Which solvable potential comes closest to a linear potential with a Yukawa centre?

In the continuum in three dimensions, H = −∇² + V(r) (ħ = 1, mass ½), with V(r) = r − e^(−2r)/r. With n radial nodes, bound the levels (n = 0, ℓ = 0), (n = 0, ℓ = 1), (n = 1, ℓ = 1) and (n = 2, ℓ = 0) by pointwise comparison with solvable potentials. Errors, in brackets, are relative to the kinetic energy.

Bounds are rounded outwards (lower ones down, upper ones up). Errors and the gap come from the printed numbers.

Let U be V plus the centrifugal term. If U − W ≥ c everywhere, min–max puts each level above c plus W's level, and U − W ≤ c puts it below. Each c is proved in interval arithmetic, for rounded parameters. Only some of the forms tried are listed. On each side the last is the best, leaving aside any that barely improves on a simpler one. Errors are measured from the middle of the node count's interval.

For n = 0, ℓ = 0, U = r − e^(−2r)/r, and a validated node count gives 2.1700 < E < 2.1701, with a kinetic energy near 0.930.
- The Coulomb form, W = s(s − 1)/r² − b/r, has the level −b²/(2n + 2s)². With s = 1 and b = 1.7: W = −1.7/r and U − W ≥ 2.5406, tightest at r ≈ 1.2. Adding −(1.7/2)² ≈ −0.7225 gives E ≥ 1.818 (38%).
- The Pöschl–Teller form, W = α²s(s − 1)/sinh²(αr) − α²b(b + 1) sech²(αr), has the level −α²(b − s − 2n)² if b > s + 2n. With α = 0.53, s = 0.77 and b = 2.74: W = −0.04974739/sinh²(0.53r) − 2.87855084 sech²(0.53r) and U − W ≥ 3.1195, tightest at r ≈ 0.41 and 1.9. Adding −(0.53·1.97)² ≈ −1.0901 gives E ≥ 2.029 (15%).
- From below, the search found no gain from moving s away from 1 in the Coulomb form.
- The oscillator form, W = s(s − 1)/r² + b²r², has the level b(4n + 2s + 1). With s = 1 and b = 0.576: W = 0.331776r² and U − W ≤ 0.7252, tightest at r ≈ 1.6. Adding 0.576·3 ≈ 1.7280 gives E ≤ 2.454 (31%).
- The trigonometric Rosen–Morse form, W = s(s − 1)α²/sin²(αr) − bα cot(αr), has the level −b²/(2n + 2s)² + α²(n + s)² inside a wall at π/α. With α = 0.83, s = 1.11 and b = 1.36: W = 0.08411469/sin²(0.83r) − 1.1288 cot(0.83r) and U − W ≤ 1.8109, tightest at r ≈ 0.53 and 2.2. Adding 0.9213² − (1.36/2.22)² ≈ 0.4735 gives E ≤ 2.285 (12%).
- From above, the search found no gain from moving s away from 1 in the oscillator form.
The gap is 28%. This is how far the two best curves lie from U:
r | 0.34 | 0.74 | 1.4 | 2.1 | 3.1
probability inside r | 2% | 15% | 53% | 84% | 98%
Pöschl–Teller, below | 0.033 | 0.098 | 0.047 | 0.013 | 0.388
trigonometric Rosen–Morse, above | 0.152 | 0.031 | 0.065 | 0.001 | 0.768

For n = 0, ℓ = 1, U = r − e^(−2r)/r + 2/r², and a validated node count gives 3.3353 < E < 3.3354, with a kinetic energy near 1.15.
- Coulomb, with s = 2 and b = 4.01: W = 2/r² − 4.01/r and U − W ≥ 3.995, tightest at r ≈ 2.0. Adding −(4.01/4)² ≈ −1.00501 gives E ≥ 2.98 (31%).
- Pöschl–Teller, with α = 0.25, s = 1.83 and b = 8.45: W = 0.09493125/sinh²(0.25r) − 4.99078125 sech²(0.25r) and U − W ≥ 6.0566, tightest at r ≈ 1.2 and 2.8. Adding −(0.25·6.62)² ≈ −2.7390 gives E ≥ 3.317 (1.6%).
- Oscillator, with s = 2 and b = 0.465: W = 2/r² + 0.216225r² and U − W ≤ 1.153, tightest at r ≈ 2.3. Adding 0.465·5 ≈ 2.325 gives E ≤ 3.48 (13%).
- Trigonometric Rosen–Morse, with α = 0.49, s = 2.49 and b = 3.94: W = 0.89079501/sin²(0.49r) − 1.9306 cot(0.49r) and U − W ≤ 2.5177, tightest at r ≈ 1.3 and 2.9. Adding 1.2201² − (3.94/4.98)² ≈ 0.8627 gives E ≤ 3.381 (4.0%).

For n = 1, ℓ = 1, U = r − e^(−2r)/r + 2/r², and a validated node count gives 4.8580 < E < 4.8581, with a kinetic energy near 1.65.
- Coulomb, with s = 2 and b = 6.89: W = 2/r² − 6.89/r and U − W ≥ 5.247, tightest at r ≈ 2.6. Adding −(6.89/6)² ≈ −1.319 gives E ≥ 3.92 (57%).
- Pöschl–Teller, with α = 0.2, s = 1.82 and b = 12.4: W = 0.059696/sinh²(0.2r) − 6.6464 sech²(0.2r) and U − W ≥ 7.7648, tightest at r ≈ 4.0. Adding −(0.2·8.58)² ≈ −2.9447 gives E ≥ 4.820 (2.3%).
- Oscillator, with s = 2 and b = 0.383: W = 2/r² + 0.146689r² and U − W ≤ 1.704, tightest at r ≈ 3.4. Adding 0.383·9 ≈ 3.447 gives E ≤ 5.16 (18%).
- Trigonometric Rosen–Morse, with α = 0.4, s = 2.69 and b = 5.51: W = 0.727376/sin²(0.4r) − 2.204 cot(0.4r) and U − W ≤ 3.3358, tightest at r ≈ 1.2 and 4.2. Adding 1.476² − (5.51/7.38)² ≈ 1.6211 gives E ≤ 4.957 (6.0%).

For n = 2, ℓ = 0, U = r − e^(−2r)/r, and a validated node count gives 5.425 < E < 5.426, with a kinetic energy near 1.91.
- Pöschl–Teller, with α = 0.23, s = 0.75 and b = 10.9: W = −0.00991875/sinh²(0.23r) − 6.861659 sech²(0.23r) and U − W ≥ 7.236, tightest at r ≈ 0.41 and 4.4. Adding −(0.23·6.15)² ≈ −2.001 gives E ≥ 5.23 (10%).
- Oscillator, with s = 1 and b = 0.356: W = 0.126736r² and U − W ≤ 1.973, tightest at r ≈ 4.0. Adding 0.356·11 ≈ 3.916 gives E ≤ 5.89 (24%).
- Trigonometric Rosen–Morse, with α = 0.43, s = 1.63 and b = 3.94: W = 0.18987381/sin²(0.43r) − 1.6942 cot(0.43r) and U − W ≤ 3.647, tightest at r ≈ 0.69 and 4.7. Adding 1.5609² − (3.94/7.26)² ≈ 2.142 gives E ≤ 5.79 (19%).

By these comparisons, the step from (n = 1, ℓ = 1) up to (n = 2, ℓ = 0) is between 0.27 and 0.97, which proves their order.